Two-electron density-matrix bounds for diboron dioxide (OBBO) with B1–B2 at 2.4 Å, (10e, 10o)

The model geometry is linear, with these bond lengths in Å: B1–O1, B2–O2 1.20; B1–B2 1.65. From there B1–B2 is set to 2.4 Å, the pieces moving rigidly. H is the Coulomb Hamiltonian of 10 electrons in the 10 natural orbitals of a ¹Ag CASSCF/cc-pVDZ solution, with 8 inner orbitals (4 ag, 4 b₁u) kept full. This finite model is defined by its integrals in double precision, and its lower bounds say nothing about the continuum.

Orbitals (D2h labels; main atomic weights):
1 (b₂u), 2 (b₃u): π(B–O, B–B); O 2p 73%, B 2p 26%
3 (b₂g), 4 (b₃g): π(B–O); O 2p 75%, B 2p 24%
5 (ag): σ(B1–B2); B 2s 54%, B 2p 46%
6 (b₁u): σ*(B1–B2); B 2s 68%, B 2p 30%
7 (b₂u), 8 (b₃u): mixed π; B 2p 66%, O 2p 25%
9 (b₂g), 10 (b₃g): π*(B–O, B–B); B 2p 68%, O 2p 22%, non-valence 10%

The determinant Φ with occupations |2222200000⟩ lies at −199.0954 hartree. E is H's lowest singlet eigenvalue, in millihartree (mEh) from there, and −E will be called the correlation energy. How closely does each positivity condition bound E, and what does it forbid?

Energy bounds are rounded outwards (lower ones down, upper ones up). The gaps and percentages that follow come from the printed numbers, and are rounded down where marked ≥.

⟨H⟩ is linear in the one- and two-electron density matrices (the moments), so its minimum under conditions that every state obeys is a lower bound, here certified in interval arithmetic. The minimizing moments are called the optimum. With annihilators a, occupations n = a†a and their total N, ⟨B†B⟩ ≥ 0 for any linear combination B of monomials aa (D), a†a† (Q) or a†a (G). For aaa (T1) or a†aa (T2), the three-electron terms cancel in ⟨B†B + BB†⟩ ≥ 0. The moments are spin-invariant, and obey the sum rules ⟨X(N − 10)⟩ = ⟨XS_z⟩ = 0 for X = 1 or a†a. So the 10 electrons form 15 singlet and 30 triplet pairs, as do the 10 holes. The 443 distinct moments fill blocks of these sizes.
operators | Ag | B₁g | B₂g | B₃g | Au | B₁u | B₂u | B₃u
D, Q, spin 0 | 14 | 8 | 4 | 4 | 8 | 9 | 4 | 4
D, Q, spin 1 | 4 | 8 | 4 | 4 | 8 | 9 | 4 | 4
G, spin 0 | 18 | 16 | 8 | 8 | 16 | 18 | 8 | 8
G, spin 1 | 18 | 16 | 8 | 8 | 16 | 18 | 8 | 8
T1, spin 1/2 | 33 | 32 | 50 | 50 | 32 | 33 | 50 | 50
T1, spin 3/2 | 12 | 16 | 16 | 16 | 16 | 12 | 16 | 16
T2, spin 1/2 | 100 | 96 | 152 | 152 | 96 | 100 | 152 | 152
T2, spin 3/2 | 45 | 48 | 66 | 66 | 48 | 45 | 66 | 66

H couples Φ by V = 137 mEh to a function with occupations |2222020000⟩ that lies Δ = 584 above it, so those two alone reach about Δ/2 − √(V² + Δ²/4) = −31. Full CI (2,584 ¹Ag functions) gives a state Ψ with the leading weights |2222200000⟩ 0.863, |2222020000⟩ 0.043, |2112200110⟩ 0.011, |1221201001⟩ 0.011, |2211201100⟩ 0.0050, |1122201100⟩ 0.0048 and occupations 1.953, 1.953, 1.952, 1.952, 1.898, 0.101, 0.051, 0.051, 0.044, 0.044. Ψ proves E ≤ −182.303 and is numerically exact, so a lower bound's gap to that is its own slack. Among cheaper upper bounds, CISD (62 functions) gives −163.4, CISDT (282 functions) gives −165.2 and CISDTQ (900 functions) gives −181.24.

In the ladder, Pauli caps each spin orbital at one electron. An eigenvalue is the least value of a condition's mean square over B with coefficients of norm 1, and the last column has those below −10⁻⁵ of the next two conditions, at each optimum.
conditions | E ≥ | gap | gap over −E | seconds | eigenvalues
D | −10421 | 10238.697 | 5616% | 0.1 | Q −1.5, G −10
D+Pauli | −8384 | 8201.697 | 4499% | 0.1 | Q −1.0, G −7.0
DQ | −3936 | 3753.697 | 2059% | 0.2 | G −4.0, T1 −0.50
DG | −202.4 | 20.097 | 11% | 0.2 | Q −0.051, T1 −0.044
DQG | −196.91 | 14.607 | 8.0% | 0.3 | T1 −0.012, T2 −0.022
DQG+T1 | −187.69 | 5.387 | 3.0% | 0.7 | T2 −0.0022
DQG+T2 | −183.636 | 1.333 | 0.73% | 3.9 | –
DQG+T1+T2 | −183.636 | 1.333 | 0.73% | 7.2 | –

D alone lets orbital 3 [π(B–O)] hold 2.07 electrons, and Pauli closes 20% of the D gap.

The D+Pauli optimum violates Q, for example on orbital 3 [π(B–O)]. For B = a†₃↑a†₃↓, B†B = (1−n₃↑)(1−n₃↓) = 1 − n₃↑ − n₃↓ + n₃↑n₃↓ has the mean 0.007 in Ψ, but −0.658 in that optimum. In all, Q closes 54% of the D+Pauli gap. Imposing this inequality alone gains next to nothing.

The DQ optimum violates G, for example on orbitals 7, 8 [mixed π] and 9, 10 [π*(B–O, B–B)]. Take B₁ = a†₇↑a₁₀↓ and B₂ = a†₈↑a₉↓.
rounded mean of | Ψ | DQ
B₁†B₁ = (1−n₇↑)n₁₀↓ = n₁₀↓ − n₇↑n₁₀↓ | 0.015 | −0.142
B₂†B₂ = (1−n₈↑)n₉↓ = n₉↓ − n₈↑n₉↓ | 0.015 | −0.142
B₁†B₂ = a†₁₀↓a₇↑a†₈↑a₉↓ = −a†₈↑a†₁₀↓a₉↓a₇↑ | −0.002 | 0.968
The last column's −0.142 for B₁ is already impossible, and the cross term makes it worse. For B = B₁ − B₂, ⟨B†B⟩ = −0.142 − 0.142 − 2×0.968 = −2.220, against 0.034 in Ψ. In all, G closes 99.6% of the DQ gap. Imposing this 2×2 block alone gains next to nothing. All of G on these 4 orbitals gives E ≥ −3924, or 0.3% of the gain from G.

The DG optimum violates Q, for example on orbitals 1, 2 [π(B–O, B–B)] and 3, 4 [π(B–O)]. Take B₁ = a†₁↑a†₄↓ and B₂ = a†₂↓a†₃↑.
rounded mean of | Ψ | DG
B₁†B₁ = (1−n₁↑)(1−n₄↓) = 1 − n₁↑ − n₄↓ + n₁↑n₄↓ | 0.007 | 0.002
B₂†B₂ = (1−n₂↓)(1−n₃↑) = 1 − n₂↓ − n₃↑ + n₂↓n₃↑ | 0.007 | 0.002
B₁†B₂ = a₄↓a₁↑a†₂↓a†₃↑ = a†₂↓a†₃↑a₄↓a₁↑ | −0.002 | 0.011
In the last column the cross term's size exceeds the Cauchy–Schwarz limit √(0.002×0.002) = 0.002. For B = B₁ − B₂, ⟨B†B⟩ = 0.002 + 0.002 − 2×0.011 = −0.018, against 0.018 in Ψ. In all, Q closes 27% of the DG gap. Imposing this 2×2 block alone gains next to nothing. All of Q on these 4 orbitals gains next to nothing.

The DQG optimum violates T1, for example on orbitals 5 [σ(B1–B2)], 6 [σ*(B1–B2)] and 8 [mixed π]. For B = a₈↑a₆↓a₅↑ (braces are anticommutators), {B†, B} = n₅↑n₆↓n₈↑ + (1−n₅↑)(1−n₆↓)(1−n₈↑) = 1 − n₅↑ − n₆↓ − n₈↑ + n₅↑n₆↓ + n₅↑n₈↑ + n₆↓n₈↑ has the mean 0.002 in Ψ, but −0.004 in that optimum. In all, T1 closes 63% of the DQG gap. Imposing this inequality alone gives E ≥ −196.75, or 1.7% of the gain from T1. All of T1 on these 3 orbitals gives E ≥ −196.58, or 3.6% of that gain.

The DQG optimum violates T2, for example on orbitals 4 [π(B–O)], 5 [σ(B1–B2)], 6 [σ*(B1–B2)] and 7 [mixed π]. Take B₁ = a†₅↑a₆↑a₄↑ and B₂ = a†₆↓a₇↓a₆↑.
rounded mean of | Ψ | DQG
{B₁†, B₁} = n₄↑(1−n₅↑)n₆↑ + (1−n₄↑)n₅↑(1−n₆↑) = n₅↑ − n₄↑n₅↑ + n₄↑n₆↑ − n₅↑n₆↑ | 0.070 | 0.060
{B₂†, B₂} = n₆↑(1−n₆↓)n₇↓ + (1−n₆↑)n₆↓(1−n₇↓) | 0.004 | −0.001
{B₁†, B₂} = −[n₆↑ + (1−n₆↑)]a†₄↑a†₆↓a₇↓a₅↑ = −a†₄↑a†₆↓a₇↓a₅↑ | 0.008 | 0.016
The last column's −0.001 for B₂ is already impossible, and the cross term makes it worse. For B = B₁ − 3B₂, ⟨B†B + BB†⟩ = 0.060 − 9×0.001 − 6×0.016 = −0.045, against 0.058 in Ψ. In all, T2 closes 91% of the DQG gap. Imposing this 2×2 block alone gives E ≥ −196.73, or 1.4% of the gain from T2. All of T2 on these 4 orbitals gives E ≥ −195.99, or 6.9% of that gain.

T2 closes 75% of the DQG+T1 gap. Its eigenvalue −0.0022 at that optimum belongs to B = 0.29 n₁₀↑a₄↑ + 0.24 n₇↑a₄↑ − 0.24 a†₁₀↑a₇↑a₁↑ − 0.23 a†₇↑a₁₀↑a₁↑ − 0.22 a†₉↑a₁₀↑a₃↑ + …

The optima's moments, here and above, are uncertified. In this selection, n with no arrow counts both spins, and S is an orbital's spin.
rounded mean of | Ψ | DQG+T1+T2 | DQG+T1 | DQG | DQ
n₁, n₂ | 1.953 | 1.952 | 1.950 | 1.947 | 1.000
n₃, n₄ | 1.952 | 1.951 | 1.947 | 1.944 | 1.000
n₅ | 1.898 | 1.898 | 1.894 | 1.885 | 1.000
n₆ | 0.101 | 0.102 | 0.107 | 0.116 | 1.000
n₇, n₈ | 0.051 | 0.052 | 0.056 | 0.060 | 1.000
n₉, n₁₀ | 0.044 | 0.045 | 0.047 | 0.049 | 1.000
a†₆↑a†₆↓a₅↓a₅↑ | −0.212 | −0.212 | −0.211 | −0.217 | 0.000
a†₈↑a†₈↓a₃↓a₃↑ | −0.060 | −0.061 | −0.060 | −0.072 | 0.000
a†₇↑a†₇↓a₁↓a₁↑ | −0.058 | −0.059 | −0.063 | −0.061 | 0.000
S₁·S₄ | −0.010 | −0.010 | −0.009 | −0.009 | 0.164
S₁·S₇ | −0.007 | −0.007 | −0.007 | −0.007 | 0.000

So −183.636 ≤ E ≤ −182.303. CISD provably holds at least 163.4/196.91 ≥ 82.9% of the correlation energy by DQG, and 163.4/183.636 ≥ 88.9% by DQG+T1+T2.